Temple and Schur bounds for Fe₅ as a sulfide-bridged cubane with a dangling site

Sites 1, 2, 3, 5 are Fe³⁺ (s = 5/2); site 4 is Fe²⁺ (s = 2). H = Σ J Sᵢ·Sⱼ over 7 bonds (model values, cm⁻¹):
J = 250 on 1–3, 2–3
J = 220 on 1–2
J = 150 on 4–5
J = 100 on 1–4, 2–4, 3–4
Bound E(S), the lowest energy of total spin S, and find the ground state's spin.

Bounds are rounded outwards (lower ones down, upper ones up), and the squared elements w and the terms of Schur's sum are rounded up. Errors and differences come from the printed numbers.

With S(…) summing spins, H is H₀ = 220 S₁·S₂ + 250 S(1,2)·S₃ + 100 S(1,2,3,5)·S₄ plus V = 50 S₄·S₅. If S(1,2), S(1,2,3) and S(1,2,3,5) have spins a, b and c, H₀ has Kambe's levels ε = −15 a(a+1) + 125 b(b+1) − 50 c(c+1) + 50 S(S+1) − 3318.75. Also 50 S₄·S₅ ≥ −50×2×(5/2 + 1) = −350.

By Weyl, a sector's nth level is at least its nth ε − 350; ρ is this bound for n = 2. Its first Kambe state has ⟨H⟩ = η ≥ E, where each bond of V adds J × projection factors × the dot product of the groups it joins. V's squared elements w to other states follow from 6j symbols, and only nonzero ones are listed. Temple gives E ≥ η − Σw/(ρ − η) if η < ρ. The Schur complement gives E ≥ L if L < ρ and Σ w/(ε − 350 − L) ≤ η − L.

S = 1, 60 multiplets: (a, b, c) = (3, 1/2, 3) at ε = −3905, (2, 1/2, 3) at −3815, (4, 3/2, 3) at −3650, (3, 1/2, 2) at −3605, …
  η = −3905 + 50×(5/6)×(−8) = −12715/3, between −4238.334 and −4238.333, and ρ = −4165.
  To (3, 1/2, 2) at −3605: w = 50²×7/18 < 972.3
  Temple: E ≥ −4238.334 − 972.3/73.333 ≥ −4251.60.
  Schur: L = −4241.73 works, as 972.3/286.73 ≤ 3.391 ≤ 3.396.

S = 2, 90 multiplets: (a, b, c) = (4, 3/2, 4) at ε = −3850, (3, 3/2, 4) at −3730, (3, 1/2, 3) at −3705, (2, 3/2, 4) at −3640, …
  η = −3850 + 50×(5/8)×(−10) = −4162.5, and ρ = −4080.
  To (4, 3/2, 3) at −3450: w = 50²×135/112 < 3014
  Temple: E ≥ −4162.5 − 3014/82.5 ≥ −4199.04.
  Schur: L = −4170.64 works, as 3014/370.64 ≤ 8.132 ≤ 8.14.

Diagonalization certifies −4241.1556 ≤ E(1) ≤ −4241.1555. Errors from that upper end, relative to η − E ≈ −4238.333 + 4241.1555 = 2.8225, with Schur and Ritz keeping the lowest Kambe states exactly:
  Weyl: ≥ −4255 (491%)
  Temple: ≥ −4251.60 (370%)
  1 to 3 states: ≥ −4241.73 (20%), ≤ −4238.333 (100%)
  5 states: ≥ −4241.1556 (<0.01%), ≤ −4241.1555 (<0.01%)
Second-order perturbation theory, −4238.333 − 972.3/300 ≈ −4241.57, is too low by 15% of η − E.

For other spins Weyl gives E(0) ≥ −4055 from (3, 1/2, 2), E(3) ≥ −3925 from (5, 5/2, 5), E(4) ≥ −3525 from (5, 5/2, 5), and no less for the rest. So S = 1 is lowest, by between −4170.64 + 4241.1555 = 70.5155 and −4162.5 + 4241.1556 = 78.6556 cm⁻¹.